Band minimum with Rashba spin–orbit coupling and a Zeeman term, in a hexagonal lattice with plane group p3m1

A spin-½ particle in the infinite plane has H = p² + 0.8 p₁σy − 0.8 p₂σx + 0.3 σz + V, where p₁ and p₂ are the components of −i∇ along ∇x and across it (on the side of ∇y), and

V = 0.2 C₁ + 0.3 C₂ − 0.05 C₃
C₁ = cos x + cos y + cos(x − y)
C₂ = sin x − sin y − sin(x − y)
C₃ = sin(3x − 2y) − sin(3x − y) + sin(2x − 3y) − sin(2x + y) − sin(x − 3y) + sin(x + 2y)

The coordinates are the phases bᵢ·r of the cell's reciprocal basis, so ∇² = ∂x² + ∂x∂y + ∂y², with energies in units of ħ²b₁²/2m. Reciprocal vectors G = (h, j) have integer entries, and |G|² = h² + hj + j². Bound its least energy E₁ over all Bloch vectors.

Bounds are rounded outwards (lower ones down, upper ones up), and squared distances are rounded up. Percentages come from the printed numbers.

Term by term V ≥ −(0.2×3 + 0.3×3 + 0.05×6) = −1.8, and subdividing the cell proves V ≥ v = −1.34. First bound E₀, the least energy of p² + V, whose eigenfunction is positive and so fully symmetric.

function | t = p² | mean square
f₁ = 1 | 0 | 1
f₂ = cos x + cos y + cos(x − y) | 1 | 3/2
f₃ = sin x − sin y − sin(x − y) | 1 | 3/2
f₄ = cos(2x − y) + cos(x − 2y) + cos(x + y) | 3 | 3/2
f₅ = cos 2x + cos 2y + cos(2x − 2y) | 4 | 3/2
f₆ = sin 2x − sin 2y − sin(2x − 2y) | 4 | 3/2
f₇ = cos(3x − 2y) + cos(3x − y) + cos(2x − 3y) + cos(2x + y) + cos(x − 3y) + cos(x + 2y) | 7 | 3
f₈ = sin(3x − 2y) − sin(3x − y) + sin(2x − 3y) − sin(2x + y) − sin(x − 3y) + sin(x + 2y) | 7 | 3
f₉ = cos 3x + cos 3y + cos(3x − 3y) | 9 | 3/2
f₁₀ = cos(4x − 2y) + cos(2x − 4y) + cos(2x + 2y) | 12 | 3/2
f₁₁ = cos(4x − 3y) + cos(4x − y) + cos(3x − 4y) + cos(3x + y) + cos(x − 4y) + cos(x + 3y) | 13 | 3

C₁f₁ = f₂
C₂f₁ = f₃
C₃f₁ = f₈
Vf₁ = 0.2 f₂ + 0.3 f₃ − 0.05 f₈
C₁f₃ = −f₃ + (1/2) f₆
C₂f₃ = (3/2) f₁ − f₂ + f₄ − (1/2) f₅
C₃f₃ = −f₄ + f₅ + (1/2) f₇ − f₉ − f₁₀ + (1/2) f₁₁
Vf₃ = 0.45 f₁ − 0.3 f₂ − 0.2 f₃ + 0.35 f₄ − 0.2 f₅ + 0.1 f₆ − 0.025 f₇ + 0.05 f₉ + 0.05 f₁₀ − 0.025 f₁₁

Orthogonal to f₁ and f₃, p² + V ≥ t + v ≥ 1 − 1.34 = −0.34. So E = −0.616 is a lower bound if the Schur complement of p² + V − E on f₁ and f₃ is nonnegative. Each other function lowers that by at most the product of its couplings over t + v − E, which leaves [[a, b], [b, c]], with
a = 0.616 − 0.06/0.276 − 0.0075/6.276 ≥ 0.3974
c = 2.124 − 0.135/0.276 − 0.18375/2.276 − 0.075/3.276 − 0.001875/6.276 − 0.00375/8.276 − 0.00375/11.276 − 0.001875/12.276 ≥ 1.53
|b| = |0.45 + 0.09/0.276| ≤ 0.7761
As a > 0 and ac ≥ b², E₀ ≥ −0.616. From above, f₁ + u f₃ has energy (0.9 u + 1.2 u²)/(1 + 1.5 u²), and u = −0.32 gives E₀ ≤ −0.143. More functions give −0.2414 ≤ E₀ ≤ −0.2413.

Without V the least energy is min [p² − √(0.64 p² + 0.09)] = −0.300625, so E₁ ≥ −1.641. Multiplying the minimizing spinor plane wave by that eigenfunction gives E₁ ≤ E₀ − 0.300625 ≤ −0.541. Completing squares, H = (p₁ + 0.4σy)² + (p₂ − 0.4σx)² − 0.32 + 0.3σz + V. A gauge field, even a matrix one, can't bring the kinetic energy below that of the spinor's modulus, so this diamagnetic inequality gives E₁ ≥ E₀ − 0.32 − 0.3 ≥ −0.862. Or give a share s of p² to the spin terms and the rest to V, and add the two parts' least energies. These rows include the best of s = 0.1, 0.2, …, 0.9:

s | spin part ≥ | lattice part ≥ | E₁ ≥
0.3 | −0.576 | −0.339 | −0.915
0.5 | −0.391 | −0.440 | −0.831
0.7 | −0.328 | −0.593 | −0.921

V's symmetries, with the spin turned to match and time reversed for each reflection, leave 1/6 of the zone, a triangle with corners Γ = (0, 0), K′ = (2/3, −1/3) and K = (1/3, 1/3). Keep 146 spinor waves, and use H ≥ p² − 0.8 |p| − 1.64 on the rest, with |p| ≥ |G| − max |k|, in a Schur complement at energy 0.4, to get a lower matrix. Cut the domain into cells, and let μ be the lower matrix's least eigenvalue at k, which is at most the lowest band there. For any point c, μ − |k − c|² is concave in k, so its least value at the corners bounds the whole cell. With rounded entries, eight triangles give E₁ ≥ −0.695:

corners | μ there | c | squared distance to c | least difference
Γ, (1/6, −1/12), (1/6, 1/6) | −0.664, −0.666, −0.670 | (0.09, 0.09) | 0.025, 0.023, 0.018 | −0.689
(1/6, −1/12), (1/3, −1/6), (1/6, 1/6) | −0.666, −0.669, −0.670 | (0.25, 0) | 0.021, 0.021, 0.021 | −0.691
(1/6, 1/6), (1/3, −1/6), (1/3, 1/12) | −0.670, −0.669, −0.671 | (0.25, 0) | 0.021, 0.021, 0.021 | −0.692
(1/6, 1/6), (1/3, 1/12), K | −0.670, −0.671, −0.674 | (0.25, 0.25) | 0.021, 0.021, 0.021 | −0.695
(1/3, −1/6), (1/2, −1/4), (1/2, 0) | −0.669, −0.672, −0.672 | (0.43, −0.09) | 0.023, 0.020, 0.020 | −0.692
(1/3, −1/6), (1/2, 0), (1/3, 1/12) | −0.669, −0.672, −0.671 | (0.42, −0.08) | 0.023, 0.020, 0.021 | −0.692
(1/3, 1/12), (1/2, 0), K | −0.671, −0.672, −0.674 | (0.41, 0.17) | 0.021, 0.022, 0.021 | −0.695
(1/2, −1/4), K′, (1/2, 0) | −0.672, −0.673, −0.672 | (0.58, −0.17) | 0.020, 0.021, 0.022 | −0.694

Ritz's value at K gives E₁ ≤ −0.673006. The slack is the distance to the best upper bound, as a share of E₀ − E₁ ≈ 0.432. Now bisect the worst cell repeatedly, each half keeping its parent's bound if that is better. Here the corner values and distances aren't rounded.

method | E₁ ≥ | slack | time
diamagnetic | −0.862 | 44% | –
sharing, s = 0.5 | −0.831 | 37% | –
one triangle | −0.781 | 25% | 19 ms
eight triangles | −0.694 | 4.9% | 0.2 s
30 triangles | −0.6773 | 0.99% | 0.9 s
120 triangles | −0.67328 | 0.063% | 4.3 s
500 triangles | −0.673012 | 0.0014% | 19 s

So −0.673012 ≤ E₁ ≤ −0.673006. At Γ the band is at least −0.6635, so the minimum isn't there. The spin terms gain between 1.43 and 1.44 times what they do without V. At other couplings:

spin–orbit terms times | E₀ − E₁ | without V | a near-best k
0.5 | [0.325, 0.326] | 0.300 | (0, 0)
1 | [0.431, 0.432] | 0.301 | (0.33, 0.33)
1.5 | [0.655, 0.656] | 0.423 | (0.33, 0.33)